The inverse-distance sum at H in HSeF from density matrices under an energy cap

HSeF lies in the yz plane, with z pointing from Se to F and H on the +y side. It has Se–H = 1.48 Å, Se–F = 1.78 Å and ∠HSeF = 95°. Ĥ is the Coulomb Hamiltonian of 12 electrons (32 more are frozen) in 8 orbitals: 13a′² 14a′² 5a″² 15a′² 16a′² 6a″² of Hartree–Fock (RHF) in cc-pVDZ, and the 2 virtual combinations closest to the STO-3G space. Its rounded integrals define a finite-basis problem, not the continuum one. Energies are in mEh, with totals counted from E(RHF) = −2499.794 Eh. The Fock levels are 13a′ −932 (73% on Se), 14a′ −659 (75% on F), 5a″ −647 (93% on F), 15a′ −622 (73% on F), 16a′ −502 (59% on Se), 6a″ −371 (93% on Se), 17a′ 184 (73% on Se) and 18a′ 316. Percentages are uncertified weights of orbitals on atoms and, below, of vectors in excitations i → a of the RHF determinant (only the largest are listed).

ψ is the lowest of 184 ¹A′ states (in Cs), and A is the inverse-distance sum at H, Σ1/r over the active electrons, with r measured from the H nucleus (in a₀⁻¹). Operators are projected on these states. Enclose ⟨A⟩ in ψ by semidefinite programs over the 616 elements of the one- and two-electron density matrices, given the electron number N, the spin S and an upper bound U on the energy. Bounds are rounded outwards. Widths are taken from the printed bounds; other table entries, intermediate steps and diagnostics use unrounded values.

The one-electron matrix of A has the rounded eigenvalues 0.216, 0.217, 0.221, 0.248, 0.311, 0.318, 0.482, 1.255. Filling the unrounded ones from either end with 6 pairs gives A₋ = 3.06 ≤ A ≤ A₊ = 5.68. Shell by shell, RHF gives 2×0.4437 (13a′) + 2×0.3167 (14a′) + 2×0.2222 (5a″) + 2×0.3014 (15a′) + 2×0.5140 (16a′) + 2×0.3059 (6a″) ≈ 4.208. Every state has ⟨O†O⟩ ≥ 0 for O ~ aa (D), a†a† (Q) and a†a (G), and ⟨O†O + OO†⟩ ≥ 0 for aaa (T1). For O ~ a†a that keep its spin and spatial symmetry, the eigenstate ψ also obeys 16 Brillouin equations ⟨[Ĥ, O]⟩ = 0 (B) and, being the lowest, stability, ⟨[O†, [Ĥ, O]]⟩ ≥ 0 (St). So ⟨A⟩ lies between the extremes of A over all density matrices that pass these tests and have ⟨Ĥ⟩ ≤ U; no gap is needed. With U = −40.77, from full CI, verified dual solutions give these intervals, whose widths are in units of 0.0203, the distance from RHF's 4.2077 to the uncertified true 4.2280:
conditions | largest block | seconds | energy ≥ | ⟨A⟩ | width
D and occupations ≤ 2 | 24 | 0.96 | −10664 | [3.06, 5.67] | 130
DQ | 24 | 1.7 | −63 | [4.05, 4.44] | 19
DQG | 40 | 4.0 | −42.3 | [4.179, 4.278] | 4.9
DQG + B | 40 | 3.6 | −42.3 | [4.220, 4.238] | 0.89
DQG + T1 | 94 | 13 | −41.9 | [4.186, 4.272] | 4.2
DQG + T1 + B | 94 | 12 | −41.9 | [4.222, 4.237] | 0.74

B removes 82% of the DQG width. It cannot raise the energy bound, since the relaxed set is closed under orbital rotations. T1 takes the distance from that bound to U from 1.53 to 1.13, for which a square-root law predicts a width of 0.099×√(1.13/1.53) ≈ 0.085; it is 0.086. Keeping occupations between 0 and 2, DQG + B gives [4.218, 4.240] without D, [4.19, 4.34] without Q and [4.20, 4.32] without G.

On states of this N and S, with the squares O†O sorted by O's spin, the DQG certificates read, with rounded multipliers, A − 4.179 ⪰ 0.0165(U − Ĥ) + squares, whose mean in ψ includes 44% from singlet G, 26% from singlet Q and 16% from triplet G; and 4.278 − A ⪰ 0.0166(U − Ĥ) + squares, whose mean in ψ includes 44% from singlet G, 30% from singlet Q and 14% from triplet G. DQG's extreme one-electron density matrices (uncertified) differ most in:
element | of A | at the minimum | in ψ | at the maximum
16a′–18a′ | 0.315 | −0.027 | 0.022 | 0.071
14a′–18a′ | 0.157 | −0.022 | −0.003 | 0.015
15a′–18a′ | 0.134 | −0.009 | 0.008 | 0.027
16a′–17a′ | 0.077 | −0.008 | 0.006 | 0.021
The minimum has |⟨[Ĥ, O]⟩| = 74 for the rotation of 16a′ into 18a′, and a violated doublet T1 condition, led by a(15a′) a(16a′) a(18a′). The maximum has |⟨[Ĥ, O]⟩| = 75 for the rotation of 16a′ into 18a′, and a violated doublet T1 condition, led by a(15a′) a(17a′) a(17a′).

Looser caps give these intervals, beside the extremes over genuine states under the same cap:
cap U | all ¹A′ states (uncertified) | DQG | DQG + B | DQG + B + St
none | – | [3.06, 5.68] | [3.58, 5.67] | [3.90, 5.49]
0 (RHF) | [3.97, 4.49] | [3.97, 4.50] | [4.18, 4.30] | [4.18, 4.30]
−39.7 (CISD) | [4.186, 4.270] | [4.16, 4.30] | [4.218, 4.241] | [4.218, 4.241]
−40.77 (full CI) | [4.2253, 4.2307] | [4.179, 4.278] | [4.220, 4.238] | [4.220, 4.238]

Under the RHF and CISD caps, DQG + B gives a narrower interval than perfect knowledge of which density matrices belong to states would. With no cap, B and St leave 61% of DQG's interval, and B alone 80%. The RHF value, 4.2077, is first excluded by DQG + B, and DQG + T1 + B proves that correlation in this space raises ⟨A⟩ by 0.014 to 0.030 a₀⁻¹.